Closed-walk bounds for the Γ-matrix Kitaev model on a 1/4-depleted simple cubic lattice, K = (3, 2)

Spins 3/2, each with five anticommuting Hermitian matrices Γ that square to 1, sit on an infinite simple cubic lattice with 1/4 of its sites removed. Its 3D cell has three sites (A1, A2, B), and A2(−1,0,0) is A2 shifted by (−1,0,0) cells. Each cell's six bonds form two symmetry classes:
class 1, K₁ = 3: A1–A2, A1–A2(−1,0,0), A1–A2(0,−1,0), A1–A2(−1,−1,0) (making sheets)
class 2, K₂ = 2: A1–B(0,0,1), A2–B (making three-site paths)
A site uses a different Γ for each of its bonds in H = Σ K ΓᵢΓⱼ. Bound the ground-state energy per site, e, without assuming a flux sector.

Bounds are rounded outwards (lower ones down, upper ones up), and any percentage after “over” down. Gaps come from the printed bounds.

Kitaev's mapping turns H into free Majorana fermions with conserved bond signs uᵢⱼ = −uⱼᵢ = ±1. For the best signs, e = −⟨|ε|⟩/2, averaged over the eigenvalues ε of Mᵢⱼ = iKuᵢⱼ. Row sums show |ε| ≤ 14. The moments μₙ = ⟨εⁿ⟩ count closed walks, and odd loops cancel against their reverses. Let w₁, w₂ be the mean product of iu around these loops, from −1 (π flux) to 1:
w₁: A1–A2–A1(1,0,0)–A2(0,−1,0), two squares a cell
w₂: A1–A2(−1,0,0)–A1(0,1,0)–A2–A1(1,0,0)–A2(0,−1,0), four hexagons a cell
With ΣK² = 40 at A1 and 8 at B,
  μ₂ = 88/3
  μ₄ = 5816/3 + 432w₁
  μ₆ = 465424/3 + 80352w₁ + 11664w₂
  μ₈ = 40807784/3 + 11251008w₁ + 3032640w₂ + 838944v
where −1 ≤ v ≤ 1 averages the 28 further loops a cell that 8 steps can trace.

Cauchy–Schwarz gives e ≥ −√μ₂/2 ≥ −2.7081. An even polynomial that touches t = |ε| from above at 3 and 17/2 uses more:
  1641231 + 257095t² − 3008t⁴ + 16t⁶ − 1241034t = (t − 3)²(2t − 17)²(631 + 92t + 4t²) ≥ 0.
Averaging gives 1241034⟨|ε|⟩ ≤ 17500309/3 − 13824w₁ + 186624w₂, which is at most 18101653/3, at w₁ = −1 and w₂ = 1. So e ≥ −18101653/7446204 > −2.4310.

For a trial sector, take u = 1 along each bond as listed, but −1 on A1–A2(−1,0,0), A1(0,0,1)–A2(−1,0,1) and A2(0,0,1)–B(0,0,1), repeated by (1,0,0), (0,2,0) and (0,1,1). Then w₁ = −1 and w₂ = 1, and this sector has μ₄ = 4520/3 and μ₆ = 259360/3. Hölder's inequality gives e ≤ −√(μ₂³/μ₄)/2 ≤ −2.0464, and polynomials under |ε| of degree 8, 12 and 32 give −2.1613, −2.1942 and −2.2653. An uncertified band sum is −2.2793.

Any even polynomial above |ε| on [0, 14] bounds e from below once every loop is given its worst flux. A linear program picks one of each degree, and Sturm's theorem checks it. The last two columns describe the uncertified optimum, and like the gap they use the loop relations.
degree | loop types | e ≥ | with loop relations | relative gap to −2.2653 | touches at t | w₁, w₂
2 | 0 | −2.7081 | −2.7081 | 20% | 5.4 | –
4 | 1 | −2.6245 | −2.6245 | 16% | 5.0, 14.0 | −1
6 | 2 | −2.4276 | −2.4276 | 7.2% | 3.2, 8.3 | −0.72, 1
8 | 9 | −2.4266 | −2.3956 | 5.8% | 2.6, 7.7, 14.0 | −0.91, 0.96
10 | 22 | −2.4213 | −2.3532 | 3.9% | 2.0, 7.1, 9.9 | −0.91, 1
12 | 118 | −2.4213 | −2.3386 | 3.2% | 1.9, 6.8, 9.2, 14.0 | −0.88, 0.90
The 5222 loop relations at degree 12 are among the linear inequalities that follow when two loops' signs fix that of a third.

The best lower bound is the table's entry for degree 12 with loop relations, from a separate polynomial that isn't printed. So −2.3386 ≤ e ≤ −2.2653. At degree 12 with the loop relations, w₁ ≥ 0.39 would force e ≥ −2.2644, so over 30% of those squares have π flux; and w₂ ≤ −0.62 would force e ≥ −2.2650, so over 19% of those hexagons have zero flux. The 0.0733 between the bounds is too wide for this energy argument to fix the sign of w₁ or w₂.